# Squares that vanish on the high-spin state: the three half-filled orbitals of NaSi at 3.10 Å, taken as a quartet

NaSi, with its nuclei 3.10 Å apart along z. We keep 3 electrons in 3 localized ROHF/cc-pVDZ orbitals of the quartet, and freeze the other 22. Half filled in the mean field: 1 = σ′(Na–Si), 2 = px(Si), 3 = py(Si).

H = Σ h_pq E_pq + ½ Σ (pq|rs) (E_pq E_rs − δ_qr E_ps), where E_pq = a†_p↑ a_q↑ + a†_p↓ a_q↓. It is defined by these rounded integrals, in millihartree, with h_pq = h_qp and (pq|rs) = (qp|rs) = (rs|pq). Any others are zero.
h11 = −744, h22 = −753, h33 = −753
(11|11) = 286, (11|22) = 271, (11|33) = 271, (22|22) = 327, (22|33) = 291, (33|33) = 327
(12|12) = 17, (13|13) = 17, (23|23) = 18

Proved bounds are rounded outwards. Means, estimates and other approximate numbers below are rounded one at a time, so a list of them can miss its exact total in the last digit, and one that shows as zero may just be small.

The determinant |↑↑↑⟩, with every spin up, is the only one with its spin, so it is an exact eigenstate. Its energy is E₀ = −744 − 753 − 753 + 271 + 271 + 291 − 17 − 17 − 18 = −1469. Is it the lowest state of 3 electrons, and by how much? The aim is to decide that by writing H − E₀ as a sum of squares |A|² = A†A with nothing left over.

Diagonalizing in floating point finds no lower state, so try to prove that there is none.

## Which squares can appear

The squares must add up to zero in this state, so each A must annihilate it. Write E12 for E_pq with p = 1 and q = 2, n1 = E11 and T12 = E12 + E21. The state has no singlet pair to remove and no room to add one, so P_pp = a_p↓ a_p↑ and P_pq = a_q↓ a_p↑ + a_p↓ a_q↑ annihilate it, and so do their adjoints. No electron can move either, so E_pq − δ_pq annihilates it too. Operators that remove a triplet pair don't, so the repulsion of triplet pairs has to be disposed of in some other way. Between the pairs pq and rs it is (pr|qs) − (ps|qr), with the lower triangle
12: 254
13: 0, 254
23: 0, 0, 273

## Cancelling the triplet repulsion

Each electron has two partners, so for any symmetric matrix λ we may subtract λ(1) + λ(2) from the repulsion of every pair if we add 2 λ to h. With three orbitals, λ has just as many elements as the triplet matrix, and cancels it exactly. The diagonal needs λ_pp + λ_qq = (pp|qq) − (pq|pq), and the rest λ_pq = (pq|rr) − (pr|rq), where r is the third orbital:
λ11 = 117.5, λ22 = 136.5, λ33 = 136.5

What remains is H − E₀ = Σ M_xy P_x†P_y + f. Between the pairs pq and rs, M is half of (pr|qs) + (ps|qr) for the shifted repulsion:
P11: 51
P22: 17, 54
P33: 17, 18, 54
P12: 0, 0, 0, 17
P13: 0, 0, 0, 0, 17
P23: 0, 0, 0, 0, 0, 18
The one-electron part f vanishes in the high-spin state. With its highest level taken as zero, it is
f = 29 − 29 n1

## Paying for the one-electron part

Let N_s = Σ |P_pp|² + ½ Σ_{p<q} |P_pq|² count the singlet pairs. It equals (3.75 − S(S + 1))/2 for total spin S, and so does the same sum for the adjoints. Call the margin of a matrix the largest γ for which its quadratic form is still a sum of squares after subtracting γ N_s. It is the lowest eigenvalue between normalized pairs, which we round down and check exactly. M has the margin 34, but f favours pairing the electrons in its lowest eigenvectors, and has to be paid for first.

The squares of the adjoints supply one-electron terms. For different p, q and r,
P_pp P_pp† − P_pp† P_pp = 1 − n_p
P_pq P_pq† − P_pq† P_pq = 2 − n_p − n_q
P_pq P_pp† − P_pp† P_pq = −E_pq
P_rq P_rp† − P_rp† P_rq = −E_pq
So look for a symmetric Q with Σ Q_xy (P_y P_x† − P_x† P_y) = f, up to a multiple of the fixed number of electrons. Then what remains is Σ Q_xy P_y P_x† + Σ (M − Q)_xy P_x†P_y. The simplest solution pays for each level with its own P_pp, and for each hop with the P_pp of the lower of its two orbitals:
Q(P11, P11) = 29
Q has the margin 0 and M − Q has 12.3, so H − E₀ ≥ 12.3 N_s.

There are more unknowns than equations, so the other pairs can share the load. A numerical search for the largest total margin reaches about 22.0 (computed, not proved), and its rounded Q is
Q(P11, P11) = 26, Q(P22, P22) = 3, Q(P33, P33) = 3, Q(P12, P12) = 6, Q(P13, P13) = 6, Q(P11, P22) = 9, Q(P11, P33) = 9, Q(P22, P33) = 3
Q has the margin −0.2 and M − Q has 22, so H − E₀ ≥ 21.8 N_s.

## Result

So it is proved that the multiplet with S = 3/2 is the only ground state of this Hamiltonian, as Hund's first rule would suggest, with the energy −1469 exactly, and that every other spin lies above it by at least the amount in the table. Only these orbitals take part, and they were optimized for one spin, so this doesn't settle the molecule's own spin.
The last column comes from diagonalizing in floating point, and isn't part of the proof.

| S | N_s | lower bound on its energy minus E₀ | computed |
| --- | --- | --- | --- |
| 1/2 | 1.5 | 32.7 | 34.6 |

# The same method for the three half-filled orbitals of Ni(CH₃)(CN)⁺ with its Ni–C2 bond stretched to 2.15 Å, taken as a quartet

Ni(CH₃)(CN)⁺, bent to 120°, with its Ni–C2 bond stretched from 1.86 to 2.15 Å. Its heavy atoms lie in the yz plane. Bond lengths in Å: C2–H5 1.10. We keep 3 electrons in 3 localized ROHF/def2-SVP orbitals of the quartet, and freeze the other 46. Half filled in the mean field: 1 = dxy(Ni), 2 = d(Ni), 3 = p(C2).

H = Σ h_pq E_pq + ½ Σ (pq|rs) (E_pq E_rs − δ_qr E_ps), where E_pq = a†_p↑ a_q↑ + a†_p↓ a_q↓. It is defined by these rounded integrals, in millihartree, with h_pq = h_qp and (pq|rs) = (qp|rs) = (rs|pq). Any others are zero.
h11 = −2289, h22 = −2227, h33 = −1374, h13 = −1, h23 = −3
(11|11) = 1043, (11|22) = 919, (11|33) = 321, (22|22) = 976, (22|33) = 317, (33|33) = 504
(12|12) = 44, (13|13) = 3, (23|23) = 4
(11|13) = −1, (11|23) = −15, (22|13) = −1, (22|23) = −17, (33|23) = 8
(12|13) = −1

The determinant |↑↑↑⟩, with every spin up, is the only one with its spin, so it is an exact eigenstate. Its energy is E₀ = −2289 − 2227 − 1374 + 919 + 321 + 317 − 44 − 3 − 4 = −4384. Is it the lowest state of 3 electrons, and by how much? The aim is to decide that by writing H − E₀ as a sum of squares |A|² = A†A with nothing left over.

Diagonalizing in floating point finds no lower state, so try to prove that there is none.

## Which squares can appear

The state has no singlet pair to remove and no room to add one, so P_pp = a_p↓ a_p↑ and P_pq = a_q↓ a_p↑ + a_p↓ a_q↑ annihilate it, and so do their adjoints. Operators that remove a triplet pair don't, so the repulsion of triplet pairs has to be disposed of in some other way. Between the pairs pq and rs it is (pr|qs) − (ps|qr), with the lower triangle
12: 875
13: −14, 318
23: 1, 0, 313

## Cancelling the triplet repulsion

Each electron has two partners, so for any symmetric matrix λ we may subtract λ(1) + λ(2) from the repulsion of every pair if we add 2 λ to h. The diagonal needs λ_pp + λ_qq = (pp|qq) − (pq|pq), and the rest λ_pq = (pq|rr) − (pr|rq), where r is the third orbital:
λ11 = 440, λ22 = 435, λ33 = −122, λ13 = −1, λ23 = −14

What remains is H − E₀ = Σ M_xy P_x†P_y + f. Between the pairs pq and rs, M is half of (pr|qs) + (ps|qr) for the shifted repulsion:
P11: 163
P22: 44, 106
P33: 3, 4, 748
P12: 0, 0, 0, 44
P13: 0, 0, 1, −1, 3
P23: −1, −3, 22, 0, 0, 4
The one-electron part f vanishes in the high-spin state. With its highest level taken as zero, it is
f = 313 − 52 n1 − 261 n3 − 3 T13 − 31 T23

## Paying for the one-electron part

Let N_s = Σ |P_pp|² + ½ Σ_{p<q} |P_pq|² count the singlet pairs. It equals (3.75 − S(S + 1))/2 for total spin S, and so does the same sum for the adjoints. M has the margin 5.9, but f favours pairing the electrons in its lowest eigenvectors, and has to be paid for first.

The simplest solution pays for each level with its own P_pp, and for each hop with the P_pp of the lower of its two orbitals:
Q(P11, P11) = 52, Q(P33, P33) = 261, Q(P33, P13) = 3, Q(P33, P23) = 31
Q has the margin −7.3 and M − Q has 5.9, so H − E₀ ≥ −1.4 N_s.

A numerical search for the largest total margin reaches about 2.9 (computed, not proved), and its rounded Q is
Q(P11, P11) = 59, Q(P22, P22) = 6, Q(P33, P33) = 287, Q(P12, P12) = 21, Q(P13, P13) = 1, Q(P23, P23) = 2, Q(P11, P33) = 12, Q(P11, P12) = 1, Q(P11, P13) = 2, Q(P11, P23) = 1, Q(P22, P33) = 40, Q(P22, P12) = −1, Q(P22, P23) = 3, Q(P33, P13) = 1, Q(P33, P23) = 25, Q(P12, P13) = 3
Q has the margin −0.8 and M − Q has 2.3, so H − E₀ ≥ 1.5 N_s.

## Result

So it is proved that the multiplet with S = 3/2 is the only ground state of this Hamiltonian, as Hund's first rule would suggest, with the energy −4384 exactly, and that every other spin lies above it by at least the amount in the table. Only these orbitals take part, and they were optimized for one spin, so this doesn't settle the molecule's own spin.
The last column comes from diagonalizing in floating point, and isn't part of the proof.

| S | N_s | lower bound on its energy minus E₀ | computed |
| --- | --- | --- | --- |
| 1/2 | 1.5 | 2.25 | 5.7 |

# The same method for the three half-filled orbitals of Ni(CH₃)(CN)⁺ with its Ni–C2 bond stretched to 3.05 Å, taken as a quartet

Ni(CH₃)(CN)⁺, bent to 120°, with its Ni–C2 bond stretched from 1.86 to 3.05 Å. Bond lengths in Å: C2–H5 1.10. We keep 3 electrons in 3 localized ROHF/def2-SVP orbitals of the quartet, and freeze the other 46. Half filled in the mean field: 1 = d(Ni), 2 = d′(Ni), 3 = sp(C2).

H = Σ h_pq E_pq + ½ Σ (pq|rs) (E_pq E_rs − δ_qr E_ps), where E_pq = a†_p↑ a_q↑ + a†_p↓ a_q↓. It is defined by these rounded integrals, in millihartree, with h_pq = h_qp and (pq|rs) = (qp|rs) = (rs|pq). Any others are zero.
h11 = −2201, h22 = −2140, h33 = −1079, h23 = −19
(11|11) = 1047, (11|22) = 920, (11|33) = 221, (22|22) = 975, (22|33) = 219, (33|33) = 493
(12|12) = 44, (13|13) = 1, (23|23) = 2
(11|13) = 1, (11|23) = 21, (22|13) = 1, (22|23) = 24, (33|23) = −8
(12|13) = 1

The determinant |↑↑↑⟩, with every spin up, is the only one with its spin, so it is an exact eigenstate. Its energy is E₀ = −2201 − 2140 − 1079 + 920 + 221 + 219 − 44 − 1 − 2 = −4107. Is it the lowest state of 3 electrons, and by how much? The aim is to decide that by writing H − E₀ as a sum of squares |A|² = A†A with nothing left over.

Diagonalizing in floating point finds no lower state, so try to prove that there is none.

## Which squares can appear

The state has no singlet pair to remove and no room to add one, so P_pp = a_p↓ a_p↑ and P_pq = a_q↓ a_p↑ + a_p↓ a_q↑ annihilate it, and so do their adjoints. Operators that remove a triplet pair don't, so the repulsion of triplet pairs has to be disposed of in some other way. Between the pairs pq and rs it is (pr|qs) − (ps|qr), with the lower triangle
12: 876
13: 20, 220
23: −1, 0, 217

## Cancelling the triplet repulsion

Each electron has two partners, so for any symmetric matrix λ we may subtract λ(1) + λ(2) from the repulsion of every pair if we add 2 λ to h. The diagonal needs λ_pp + λ_qq = (pp|qq) − (pq|pq), and the rest λ_pq = (pq|rr) − (pr|rq), where r is the third orbital:
λ11 = 439.5, λ22 = 436.5, λ33 = −219.5, λ13 = 1, λ23 = 20

What remains is H − E₀ = Σ M_xy P_x†P_y + f. Between the pairs pq and rs, M is half of (pr|qs) + (ps|qr) for the shifted repulsion:
P11: 168
P22: 44, 102
P33: 1, 2, 932
P12: 0, 0, 0, 44
P13: 0, 0, −1, 1, 1
P23: 1, 4, −28, 0, 0, 2
The one-electron part f vanishes in the high-spin state. With its highest level taken as zero, it is
f = 306 − 55 n1 − 251 n3 + 2 T13 + 21 T23

## Paying for the one-electron part

Let N_s = Σ |P_pp|² + ½ Σ_{p<q} |P_pq|² count the singlet pairs. It equals (3.75 − S(S + 1))/2 for total spin S, and so does the same sum for the adjoints. M has the margin 1.9, but f favours pairing the electrons in its lowest eigenvectors, and has to be paid for first.

The simplest solution pays for each level with its own P_pp, and for each hop with the P_pp of the lower of its two orbitals:
Q(P11, P11) = 55, Q(P33, P33) = 251, Q(P33, P13) = −2, Q(P33, P23) = −21
Q has the margin −3.5 and M − Q has 1.9, so H − E₀ ≥ −1.6 N_s.

A numerical search for the largest total margin reaches about 0.8 (computed, not proved), and its rounded Q is
Q(P11, P11) = 57, Q(P22, P22) = 1, Q(P33, P33) = 273, Q(P12, P12) = 21, Q(P23, P23) = 1, Q(P11, P13) = −1, Q(P22, P33) = 16, Q(P22, P23) = −1, Q(P33, P13) = −1, Q(P33, P23) = −18, Q(P12, P13) = −2
Q has the margin −0.6 and M − Q has 1.1, so H − E₀ ≥ 0.5 N_s.

## Result

So it is proved that the multiplet with S = 3/2 is the only ground state of this Hamiltonian, as Hund's first rule would suggest, with the energy −4107 exactly, and that every other spin lies above it by at least the amount in the table. Only these orbitals take part, and they were optimized for one spin, so this doesn't settle the molecule's own spin.
The last column comes from diagonalizing in floating point, and isn't part of the proof.

| S | N_s | lower bound on its energy minus E₀ | computed |
| --- | --- | --- | --- |
| 1/2 | 1.5 | 0.75 | 1.8 |

# The same method for the three half-filled orbitals of NiF(CH₃)₂ with its C7–H8, C7–H9 and C7–H10 bonds stretched to 1.50 Å, taken as a quartet

NiF(CH₃)₂, trigonal planar at the metal, with its C7–H8, C7–H9 and C7–H10 bonds stretched from 1.10 to 1.50 Å. We keep 3 electrons in 3 localized ROHF/def2-SVP orbitals of the quartet, and freeze the other 52. Half filled in the mean field: 1 = d′(Ni), 2 = sp(C3), 3 = d′′(Ni).

H = Σ h_pq E_pq + ½ Σ (pq|rs) (E_pq E_rs − δ_qr E_ps), where E_pq = a†_p↑ a_q↑ + a†_p↓ a_q↓. It is defined by these rounded integrals, in millihartree, with h_pq = h_qp and (pq|rs) = (qp|rs) = (rs|pq). Any others are zero.
h11 = −2022, h22 = −1261, h33 = −1998, h12 = −2, h13 = −7, h23 = 20
(11|11) = 1004, (11|22) = 394, (11|33) = 907, (22|22) = 447, (22|33) = 405, (33|33) = 982
(12|12) = 7, (13|13) = 44, (23|23) = 6
(11|13) = 8, (11|23) = −7, (22|12) = 4, (22|13) = −2, (22|23) = −5, (33|12) = −3, (33|13) = 9, (33|23) = −8
(12|23) = −1

The determinant |↑↑↑⟩, with every spin up, is the only one with its spin, so it is an exact eigenstate. Its energy is E₀ = −2022 − 1261 − 1998 + 394 + 907 + 405 − 7 − 44 − 6 = −3632. Is it the lowest state of 3 electrons, and by how much? The aim is to decide that by writing H − E₀ as a sum of squares |A|² = A†A with nothing left over.

Diagonalizing in floating point finds no lower state, so try to prove that there is none.

## Which squares can appear

The state has no singlet pair to remove and no room to add one, so P_pp = a_p↓ a_p↑ and P_pq = a_q↓ a_p↑ + a_p↓ a_q↑ annihilate it, and so do their adjoints. Operators that remove a triplet pair don't, so the repulsion of triplet pairs has to be disposed of in some other way. Between the pairs pq and rs it is (pr|qs) − (ps|qr), with the lower triangle
12: 387
13: −7, 863
23: 1, −3, 399

## Cancelling the triplet repulsion

Each electron has two partners, so for any symmetric matrix λ we may subtract λ(1) + λ(2) from the repulsion of every pair if we add 2 λ to h. The diagonal needs λ_pp + λ_qq = (pp|qq) − (pq|pq), and the rest λ_pq = (pq|rr) − (pr|rq), where r is the third orbital:
λ11 = 425.5, λ22 = −38.5, λ33 = 437.5, λ12 = −3, λ13 = −1, λ23 = −7

What remains is H − E₀ = Σ M_xy P_x†P_y + f. Between the pairs pq and rs, M is half of (pr|qs) + (ps|qr) for the shifted repulsion:
P11: 153
P22: 7, 524
P33: 44, 6, 107
P12: 3, 7, 0, 7
P13: 9, −1, 10, 0, 44
P23: 0, 2, −1, −1, 0, 6
The one-electron part f vanishes in the high-spin state. With its highest level taken as zero, it is
f = 263 − 48 n1 − 215 n2 − 8 T12 − 9 T13 + 6 T23

## Paying for the one-electron part

Let N_s = Σ |P_pp|² + ½ Σ_{p<q} |P_pq|² count the singlet pairs. It equals (3.75 − S(S + 1))/2 for total spin S, and so does the same sum for the adjoints. M has the margin 10.5, but f favours pairing the electrons in its lowest eigenvectors, and has to be paid for first.

The simplest solution pays for each level with its own P_pp, and for each hop with the P_pp of the lower of its two orbitals:
Q(P11, P11) = 48, Q(P22, P22) = 215, Q(P11, P13) = 9, Q(P22, P12) = 8, Q(P22, P23) = −6
Q has the margin −3.2 and M − Q has 10.3, so H − E₀ ≥ 7.1 N_s.

A numerical search for the largest total margin reaches about 10.6 (computed, not proved), and its rounded Q is
Q(P11, P11) = 47, Q(P22, P22) = 216, Q(P12, P12) = 1, Q(P13, P13) = 2, Q(P11, P12) = −4, Q(P11, P13) = 10, Q(P11, P23) = 3, Q(P22, P12) = 11, Q(P22, P23) = −5, Q(P12, P13) = −1, Q(P12, P23) = −1, Q(P13, P23) = 1
Q has the margin −1.5 and M − Q has 10, so H − E₀ ≥ 8.5 N_s.

## Result

So it is proved that the multiplet with S = 3/2 is the only ground state of this Hamiltonian, as Hund's first rule would suggest, with the energy −3632 exactly, and that every other spin lies above it by at least the amount in the table. Only these orbitals take part, and they were optimized for one spin, so this doesn't settle the molecule's own spin.
The last column comes from diagonalizing in floating point, and isn't part of the proof.

| S | N_s | lower bound on its energy minus E₀ | computed |
| --- | --- | --- | --- |
| 1/2 | 1.5 | 12.75 | 18.9 |

# The same method for the three half-filled orbitals of NiF(CH₃)₂ with its C7–H8, C7–H9 and C7–H10 bonds stretched to 2.20 Å, taken as a quartet

NiF(CH₃)₂, trigonal planar at the metal, with its C7–H8, C7–H9 and C7–H10 bonds stretched from 1.10 to 2.20 Å. We keep 3 electrons in 3 localized ROHF/def2-SVP orbitals of the quartet, and freeze the other 52. Half filled in the mean field: 1 = d′(Ni), 2 = sp(C3), 3 = d′′(Ni).

H = Σ h_pq E_pq + ½ Σ (pq|rs) (E_pq E_rs − δ_qr E_ps), where E_pq = a†_p↑ a_q↑ + a†_p↓ a_q↓. It is defined by these rounded integrals, in millihartree, with h_pq = h_qp and (pq|rs) = (qp|rs) = (rs|pq). Any others are zero.
h11 = −2033, h22 = −1257, h33 = −2007, h12 = 3, h13 = −6, h23 = 16
(11|11) = 1007, (11|22) = 373, (11|33) = 907, (22|22) = 464, (22|33) = 384, (33|33) = 979
(12|12) = 5, (13|13) = 43, (23|23) = 5
(11|12) = −3, (11|13) = 6, (11|23) = −3, (22|12) = 4, (22|13) = −1, (22|23) = −3, (33|12) = −5, (33|13) = 7, (33|23) = −3

The determinant |↑↑↑⟩, with every spin up, is the only one with its spin, so it is an exact eigenstate. Its energy is E₀ = −2033 − 1257 − 2007 + 373 + 907 + 384 − 5 − 43 − 5 = −3686. Is it the lowest state of 3 electrons, and by how much? The aim is to decide that by writing H − E₀ as a sum of squares |A|² = A†A with nothing left over.

Diagonalizing in floating point finds no lower state, so try to prove that there is none.

## Which squares can appear

The state has no singlet pair to remove and no room to add one, so P_pp = a_p↓ a_p↑ and P_pq = a_q↓ a_p↑ + a_p↓ a_q↑ annihilate it, and so do their adjoints. Operators that remove a triplet pair don't, so the repulsion of triplet pairs has to be disposed of in some other way. Between the pairs pq and rs it is (pr|qs) − (ps|qr), with the lower triangle
12: 368
13: −3, 864
23: 1, −5, 379

## Cancelling the triplet repulsion

Each electron has two partners, so for any symmetric matrix λ we may subtract λ(1) + λ(2) from the repulsion of every pair if we add 2 λ to h. The diagonal needs λ_pp + λ_qq = (pp|qq) − (pq|pq), and the rest λ_pq = (pq|rr) − (pr|rq), where r is the third orbital:
λ11 = 426.5, λ22 = −58.5, λ33 = 437.5, λ12 = −5, λ13 = −1, λ23 = −3

What remains is H − E₀ = Σ M_xy P_x†P_y + f. Between the pairs pq and rs, M is half of (pr|qs) + (ps|qr) for the shifted repulsion:
P11: 154
P22: 5, 581
P33: 43, 5, 104
P12: 2, 9, 0, 5
P13: 7, 0, 8, 0, 43
P23: 0, 0, 0, 0, 0, 5
The one-electron part f vanishes in the high-spin state. With its highest level taken as zero, it is
f = 290 − 48 n1 − 242 n2 − 7 T12 − 8 T13 + 10 T23

## Paying for the one-electron part

Let N_s = Σ |P_pp|² + ½ Σ_{p<q} |P_pq|² count the singlet pairs. It equals (3.75 − S(S + 1))/2 for total spin S, and so does the same sum for the adjoints. M has the margin 9.6, but f favours pairing the electrons in its lowest eigenvectors, and has to be paid for first.

The simplest solution pays for each level with its own P_pp, and for each hop with the P_pp of the lower of its two orbitals:
Q(P11, P11) = 48, Q(P22, P22) = 242, Q(P11, P13) = 8, Q(P22, P12) = 7, Q(P22, P23) = −10
Q has the margin −2.6 and M − Q has 9.3, so H − E₀ ≥ 6.7 N_s.

A numerical search for the largest total margin reaches about 9.1 (computed, not proved), and its rounded Q is
Q(P11, P11) = 55, Q(P22, P22) = 262, Q(P33, P33) = 7, Q(P13, P13) = 13, Q(P11, P12) = 2, Q(P22, P33) = 14, Q(P22, P12) = 5, Q(P22, P13) = −10, Q(P22, P23) = −7, Q(P33, P12) = −1, Q(P33, P13) = 8, Q(P33, P23) = −1, Q(P12, P13) = −2
Q has the margin −1 and M − Q has 9.3, so H − E₀ ≥ 8.3 N_s.

## Result

So it is proved that the multiplet with S = 3/2 is the only ground state of this Hamiltonian, as Hund's first rule would suggest, with the energy −3686 exactly, and that every other spin lies above it by at least the amount in the table. Only these orbitals take part, and they were optimized for one spin, so this doesn't settle the molecule's own spin.
The last column comes from diagonalizing in floating point, and isn't part of the proof.

| S | N_s | lower bound on its energy minus E₀ | computed |
| --- | --- | --- | --- |
| 1/2 | 1.5 | 12.45 | 14.0 |

# The same method for the three half-filled orbitals of NiF(CH₃)₂ with its C7–H8, C7–H9 and C7–H10 bonds stretched to 2.65 Å, taken as a quartet

NiF(CH₃)₂, trigonal planar at the metal, with its C7–H8, C7–H9 and C7–H10 bonds stretched from 1.10 to 2.65 Å. We keep 3 electrons in 3 localized ROHF/def2-SVP orbitals of the quartet, and freeze the other 52. Half filled in the mean field: 1 = d′(Ni), 2 = sp(C3), 3 = d′′(Ni).

H = Σ h_pq E_pq + ½ Σ (pq|rs) (E_pq E_rs − δ_qr E_ps), where E_pq = a†_p↑ a_q↑ + a†_p↓ a_q↓. It is defined by these rounded integrals, in millihartree, with h_pq = h_qp and (pq|rs) = (qp|rs) = (rs|pq). Any others are zero.
h11 = −2038, h22 = −1251, h33 = −2009, h12 = 3, h13 = −6, h23 = 16
(11|11) = 1007, (11|22) = 365, (11|33) = 906, (22|22) = 462, (22|33) = 376, (33|33) = 976
(12|12) = 5, (13|13) = 43, (23|23) = 5
(11|12) = −3, (11|13) = 6, (22|12) = 3, (22|23) = −3, (33|12) = −5, (33|13) = 7

The determinant |↑↑↑⟩, with every spin up, is the only one with its spin, so it is an exact eigenstate. Its energy is E₀ = −2038 − 1251 − 2009 + 365 + 906 + 376 − 5 − 43 − 5 = −3704. Is it the lowest state of 3 electrons, and by how much? The aim is to decide that by writing H − E₀ as a sum of squares |A|² = A†A with nothing left over.

Diagonalizing in floating point finds no lower state, so try to prove that there is none.

## Which squares can appear

The state has no singlet pair to remove and no room to add one, so P_pp = a_p↓ a_p↑ and P_pq = a_q↓ a_p↑ + a_p↓ a_q↑ annihilate it, and so do their adjoints. Operators that remove a triplet pair don't, so the repulsion of triplet pairs has to be disposed of in some other way. Between the pairs pq and rs it is (pr|qs) − (ps|qr), with the lower triangle
12: 360
13: 0, 863
23: 0, −5, 371

## Cancelling the triplet repulsion

Each electron has two partners, so for any symmetric matrix λ we may subtract λ(1) + λ(2) from the repulsion of every pair if we add 2 λ to h. The diagonal needs λ_pp + λ_qq = (pp|qq) − (pq|pq), and the rest λ_pq = (pq|rr) − (pr|rq), where r is the third orbital:
λ11 = 426, λ22 = −66, λ33 = 437, λ12 = −5

What remains is H − E₀ = Σ M_xy P_x†P_y + f. Between the pairs pq and rs, M is half of (pr|qs) + (ps|qr) for the shifted repulsion:
P11: 155
P22: 5, 594
P33: 43, 5, 102
P12: 2, 8, 0, 5
P13: 6, 0, 7, 0, 43
P23: 0, −3, 0, 0, 0, 5
The one-electron part f vanishes in the high-spin state. With its highest level taken as zero, it is
f = 299 − 51 n1 − 248 n2 − 7 T12 − 6 T13 + 16 T23

## Paying for the one-electron part

Let N_s = Σ |P_pp|² + ½ Σ_{p<q} |P_pq|² count the singlet pairs. It equals (3.75 − S(S + 1))/2 for total spin S, and so does the same sum for the adjoints. M has the margin 9.6, but f favours pairing the electrons in its lowest eigenvectors, and has to be paid for first.

The simplest solution pays for each level with its own P_pp, and for each hop with the P_pp of the lower of its two orbitals:
Q(P11, P11) = 51, Q(P22, P22) = 248, Q(P11, P13) = 6, Q(P22, P12) = 7, Q(P22, P23) = −16
Q has the margin −2.5 and M − Q has 8.9, so H − E₀ ≥ 6.4 N_s.

A numerical search for the largest total margin reaches about 8.3 (computed, not proved), and its rounded Q gains nothing over the simplest solution, so we keep the simplest one.

## Result

So it is proved that the multiplet with S = 3/2 is the only ground state of this Hamiltonian, as Hund's first rule would suggest, with the energy −3704 exactly, and that every other spin lies above it by at least the amount in the table. Only these orbitals take part, and they were optimized for one spin, so this doesn't settle the molecule's own spin.
The last column comes from diagonalizing in floating point, and isn't part of the proof.

| S | N_s | lower bound on its energy minus E₀ | computed |
| --- | --- | --- | --- |
| 1/2 | 1.5 | 9.6 | 13.1 |